An off-centre donor in a flat parabolic dot and a perpendicular magnetic field

The confinement has ω_x = 0.5 and ω_y = 0.5, and B = 1 lies along z. In effective atomic units and without spin, H = ½(p + A)² + 0.125(x − 3)² + 0.125y² − 1/r, with A = (−½y, ½x). Enclose E, the lowest level, in the 2D continuum.

Bounds, including intermediate ones, are rounded outwards (lower ones down, upper ones up). Gaps and percentages come from the printed numbers.

Expanded, H = H₀ − 1/r with H₀ = ½p² + 0.25r² − 0.75x + ½L_z + 1.125. Its normal modes have Ω⁴ − 1.5Ω² + 0.0625 = 0, or Ω = 0.2071 and 1.207. So its spectrum starts at E₀ ≈ 0.7071.

By the diamagnetic inequality, 0.49(p + A)² − 1/r ≥ −2/0.98. The rest of H is at least 0.071, so E ≥ −1.970. Giving 0.18p² to the attraction puts its level n = 1/2 at −2/0.36. Then H₀ − 0.18p² has Ω⁴ − 1.14Ω² + 0.0049 = 0, or Ω = 0.06569 and 1.066; and a classical minimum of −81/56, so it's at least −0.881. Together, E ≥ −6.437. From above, the trial function e^(−λr) with n, m = 1/2, 0 has ⟨H⟩ = 0.5λ² − 2λ + 1.125 + 0.375/λ², and λ = 2.1 gives E ≤ −0.784.

To prove E ≥ ε, show that H − ε has no negative eigenvalue. For a share t of the kinetic energy, write H − ε = [t(p² + λ²)/2 − 1/r] + W. The bracket is diagonal in the Sturmians, which are Coulomb functions with the common exponent λ and ⟨1/r⟩ = 1. Its entries are tλn − 1, with n = radial nodes + |m| + ½, so only the first few are negative. If W ≥ 0, then W ≥ WP(PWP)⁻¹PW for any projector P (Aronszajn), and with P on a few Sturmians that leaves a finite matrix. For one function φ, with w = ⟨s, Wφ⟩ on each Sturmian s, the determinant changes sign, so that one negative eigenvalue is lifted, if ⟨φ, Wφ⟩ + Σw²/(tλn − 1) < 0. Sturmians left out of a table have w = 0.

Take t = 0.3, λ = 2.5 and ε = −1.32. Then H₀ − 0.15p² has Ω⁴ − 1.2Ω² + 0.01 = 0, or Ω = 0.091608 and 1.0916; and a classical minimum of −0.84375, so it's at least −0.25215. That is at least ε + tλ²/2 = −0.3825, so W ≥ 0. For the single Sturmian φ with n, m = 1/2, 0, which L_z annihilates,
  Wφ = [0.875/r − 0.68 + 0.25r² − 0.75x]φ.
The table has each operator's element between s and φ at λ = 1. By scaling, w is their sum with the weights −0.68/2.5 = −0.272, 0.25/2.5³ = 0.016 and −0.75/2.5² = −0.12, plus 0.875 for s = φ.
s (n, m) | overlap | r² | x | w | tλn − 1 | w²/(tλn − 1)
1/2, 0 | 1/2 | 3/4 | 0 | 0.7510 | −0.625 | −0.9024
3/2, 0 | −1/2 | −9/4 | 0 | 0.1000 | 0.125 | 0.08000
3/2, 1 | 0 | 0 | 3√2/8 | −0.06364 | 0.125 | 0.03240
3/2, −1 | 0 | 0 | 3√2/8 | −0.06364 | 0.125 | 0.03240
5/2, 0 | 0 | 9/4 | 0 | 0.03600 | 0.875 | 0.0015
5/2, 1 | 0 | 0 | −√6/8 | 0.03674 | 0.875 | 0.0015
5/2, −1 | 0 | 0 | −√6/8 | 0.03674 | 0.875 | 0.0015
7/2, 0 | 0 | −3/4 | 0 | −0.01200 | 1.625 | 8.9e-5
The last column and ⟨φ, Wφ⟩ = 0.7510 add up to −0.0020 < 0. That lifts the bracket's only negative entry, so E ≥ −1.32.

Now P takes all Sturmians with n ≤ N. The upper bound is Rayleigh–Ritz's in the same shells, with its own λ, and both are checked in interval arithmetic.
N | functions | λ | t | lower | upper | gap/binding | seconds, given λ
1/2 | 1 | 2.4 | 0.31 | −1.25 | −0.784 | 0.30 | 0.03
3/2 | 4 | 1.8 | 0.31 | −0.845 | −0.8222 | 0.015 | 0.04
5/2 | 9 | 2.5 | 0.26 | −0.8270 | −0.82419 | 0.0018 | 0.02
9/2 | 25 | 2.5 | 0.26 | −0.824903 | −0.824842 | 4.0e-5 | 0.03
13/2 | 49 | 3 | 0.22 | −0.8248584 | −0.82485612 | 1.5e-6 | 0.02
19/2 | 100 | 3 | 0.22 | −0.824856676 | −0.824856652 | 1.6e-8 | 0.05
With E₀ ≈ 0.7071067812, the binding energy obeys 1.531963433 ≤ E₀ − E ≤ 1.531963458, and relative gaps use its lower end. The earlier lower bounds fall short of the best upper one by 75% (diamagnetic inequality), 366% (shared kinetic energy) and 32% (one-function projection).

Perturbation theory from −2 adds 39/32 at first order, and −0.009705 (|m| = 0) and −0.04614 (|m| = 1) at second order. Its total, −0.8371, is below the best lower bound by 0.80% of the binding energy.

Keeping only the lowest angular momenta, at N = 9/2 and the same λ, with t searched afresh:
max abs(m) | its weight in ψ at N = 19/2 (uncertified) | lower | upper
0 | 0.98329 | −1.19 | −0.788
1 | 0.01615 | −0.8292 | −0.8236
2 | 5.2e-4 | −0.82506 | −0.824765
3 | 3.4e-5 | −0.824910 | −0.824837

The best Ritz function's moments (uncertified), with the first trial's in brackets, are ⟨1/r⟩ ≈ 4.03 (4.20), ⟨x²⟩ ≈ 0.200 (0.170), ⟨y²⟩ ≈ 0.170 (0.170), ⟨x⟩ ≈ 0.104 (0) and ⟨L_z⟩ ≈ −0.00744 (0).

Varying the offset, which leaves E₀ the same:
offset | binding at least | at most
0.3 | 2.6096 | 2.6097
1.8 | 2.2280 | 2.2282
3 | 1.5319 | 1.5320
3.9 | 0.7846 | 0.7847

The lowest level of H + gx is concave in g, and its slope is the mean ⟨x⟩. So the chords between lower bounds at ±g and E ≤ −0.824856652 enclose that mean.
g | lower at g | lower at −g | mean ≥ | ≤
0.2 | −0.807403951 | −0.849937950 | 0.087 | 0.126
0.02 | −0.822806643 | −0.826981035 | 0.1025 | 0.1063
0.002 | −0.824648364 | −0.825065730 | 0.10414 | 0.10454